Sturmian bounds for H₆⁵⁺ as a piece of the triangular lattice

Nuclei 1–6, each of charge 1, are fixed in the xy plane at (0,2), (2,0), (2,2), (3,1), (4,2) and (6,2), with x in units of 0.6 and y in units of 0.6√3. An electron in ℝ³, at distances r₁, …, r₆ from them, has H = −½Δ − 1/r₁ − … − 1/r₆ in atomic units. We enclose its ground energy E.

Bounds are rounded outwards (lower ones down, upper ones up), and the ratios Mv/v up for E's lower bound and down for its upper one. Gaps and percentages of −E come from the printed bounds.

The point group is Cs, and no two sites are equivalent. The table gives the distances Rᵢⱼ, the potential of the other charges Zⱼ, and ⟨H⟩ (rounded up) in each nucleus's own 1s orbital. Distances, overlaps and matrices are shown rounded, but used unrounded.
site | to 1 | to 2 | to 3 | to 4 | to 5 | to 6 | Σ Zⱼ/Rᵢⱼ | 1s energy
1 | 0 | 2.4 | 1.2 | 2.08 | 2.4 | 3.6 | 2.43 | −2.71
2 | 2.4 | 0 | 2.08 | 1.2 | 2.4 | 3.17 | 2.46 | −2.74
3 | 1.2 | 2.08 | 0 | 1.2 | 1.2 | 2.4 | 3.40 | −3.36
4 | 2.08 | 1.2 | 1.2 | 0 | 1.2 | 2.08 | 3.46 | −3.41
5 | 2.4 | 2.4 | 1.2 | 1.2 | 0 | 1.2 | 3.33 | −3.31
6 | 3.6 | 3.17 | 2.4 | 2.08 | 1.2 | 0 | 2.32 | −2.61
Site 4 gives E ≤ −3.41, and merging all 6 units of charge gives E ≥ −18.

In the inner product of −½Δ + k²/2, k/rᵢ = Σₙ Pᵢₙ/n, where Pᵢₙ projects on the n² Sturmians of shell n about site i (hydrogen orbitals, all with exponent k). So H ≥ −k²/2 exactly when K = Σ ZᵢPᵢₙ/n is at most k (Birman–Schwinger). Past shell N, replacing 1/n by 1/(N+1) raises K and gives a lower bound on E, while replacing it by 0 gives an upper bound. As Σₙ Pᵢₙ = 1, either leaves a finite matrix.

For N = 1, K ≤ 3 + ½Σ ZᵢPᵢ₁, and that sum's nonzero eigenvalues are those of Mᵢⱼ = S(Rᵢⱼ)Zⱼ, with the overlap S(R) = (1+kR)e^(−kR). For a positive v, the top one lies between the least and greatest (Mv)ᵢ/vᵢ (Collatz–Wielandt). At k = 3.6, S(1.2) = 0.071, S(2.08) = 0.0048, S(2.4) = 0.0017 and the rest are under 0.0005. Here are M and a v:
M | 1 | 2 | 3 | 4 | 5 | 6 | v | Mv/v
1 | 1 | 0.002 | 0.071 | 0.005 | 0.002 | <0.001 | 1 | 1.157
2 | 0.002 | 1 | 0.005 | 0.071 | 0.002 | <0.001 | 1 | 1.157
3 | 0.071 | 0.005 | 1 | 0.071 | 0.071 | 0.002 | 2 | 1.181
4 | 0.005 | 0.071 | 0.071 | 1 | 0.071 | 0.005 | 2 | 1.182
5 | 0.002 | 0.002 | 0.071 | 0.071 | 1 | 0.071 | 2 | 1.179
6 | <0.001 | <0.001 | 0.002 | 0.005 | 0.071 | 1 | 1 | 1.155
So K ≤ 3 + 1.182/2 ≤ 3.6, and E ≥ −6.48.
For the upper bound, K ≥ Σ ZᵢPᵢ₁. At k = 1.9, S(1.2) = 0.335, S(2.08) = 0.095, S(2.4) = 0.058, S(3.17) = 0.017 and S(3.6) = 0.0084. Here are M and a v:
M | 1 | 2 | 3 | 4 | 5 | 6 | v | Mv/v
1 | 1 | 0.058 | 0.335 | 0.095 | 0.058 | 0.008 | 5 | 1.946
2 | 0.058 | 1 | 0.095 | 0.335 | 0.058 | 0.017 | 5 | 1.955
3 | 0.335 | 0.095 | 1 | 0.335 | 0.335 | 0.058 | 9 | 1.942
4 | 0.095 | 0.335 | 0.335 | 1 | 0.335 | 0.095 | 9 | 1.963
5 | 0.058 | 0.058 | 0.335 | 0.335 | 1 | 0.335 | 9 | 1.922
6 | 0.008 | 0.017 | 0.058 | 0.095 | 0.335 | 1 | 5 | 1.905
So K reaches 1.905 ≥ 1.9, and E ≤ −1.805.

More shells, with k tuned, give these bounds in interval arithmetic. Only functions invariant under Cs are needed, as the ground state is positive.
N | functions | tail 6/(N+1) | lower | upper | gap/(−E) | time
1 | 6 | 3 | −6.44 | −1.84 | 115% | 50 ms
2 | 24 | 2 | −4.51 | −2.77 | 44% | 30 ms
3 | 60 | 3/2 | −4.13 | −3.45 | 17% | 40 ms
4 | 120 | 6/5 | −4.04 | −3.80 | 6.0% | 60 ms
6 | 336 | 6/7 | −4.009 | −3.972 | 0.93% | 0.2 s
8 | 720 | 2/3 | −4.003 | −3.988 | 0.38% | 1.0 s
11 | 1716 | 1/2 | −3.9996 | −3.9937 | 0.15% | 5.2 s
From N = 6 to 11 the gap falls like N^−3.0. The upper bound passes site 4's −3.41 by N = 3. An uncertified Ritz calculation in 294 Gaussians gives −3.9974.

A cut only misprices the weight beyond it. Here, uncertified, are the N = 11 trial state's weights ⟨Pᵢₙ⟩ in percent, the Gaussians' ⟨1/rᵢ⟩ = −∂E/∂Zᵢ, and the same derivative of the N = 2 lower bound.
site | n=1 | 2 | 3 | 4 | 5 | 6 | n>6 | ⟨1/rᵢ⟩ | at N=2
1 | 3.7 | 14.4 | 31.0 | 30.7 | 13.2 | 3.2 | 3.8 | 0.588 | 0.866
2 | 4.3 | 16.0 | 32.7 | 29.9 | 11.2 | 2.5 | 3.4 | 0.609 | 0.871
3 | 34.8 | 39.4 | 20.8 | 3.0 | 1.0 | 0.3 | 0.7 | 1.13 | 1.41
4 | 38.9 | 39.6 | 17.6 | 2.0 | 1.0 | 0.2 | 0.7 | 1.18 | 1.43
5 | 29.9 | 38.0 | 24.7 | 5.2 | 0.9 | 0.4 | 0.9 | 1.06 | 1.37
6 | 2.5 | 11.0 | 27.0 | 32.0 | 18.0 | 5.2 | 4.3 | 0.541 | 0.850
So ⟨−½Δ⟩ ≈ −3.997 + 0.588 + 0.609 + 1.13 + 1.18 + 1.06 + 0.541 ≈ 1.1. Cutting only some sites from 8 shells to 2 drops the lower bound from −4.003 to −4.146 for {6} (3.6% of −E), −4.122 for {1} (3.0%), −4.112 for {2} (2.7%), −4.021 for {5} (0.45%), −4.017 for {3} (0.35%) and −4.014 for {4} (0.28%).

Taking one nucleus away, with the others fixed, releases its repulsion less the rise in E:
removed | N | new E | repulsion lost | net energy released
1 | 10 | [−3.4619, −3.4560] | [2.4255, 2.4256] | [1.881, 1.894]
2 | 12 | [−3.4428, −3.4389] | [2.4627, 2.4628] | [1.9020, 1.9119]
3 | 10 | [−3.0631, −3.0559] | [3.3977, 3.3978] | [2.454, 2.468]
4 | 10 | [−3.0156, −3.0081] | [3.4622, 3.4623] | [2.470, 2.485]
5 | 10 | [−3.1268, −3.1198] | [3.3333, 3.3334] | [2.453, 2.467]
6 | 12 | [−3.4990, −3.4955] | [2.3238, 2.3239] | [1.8197, 1.8292]
Losing nucleus 4 provably releases most among these.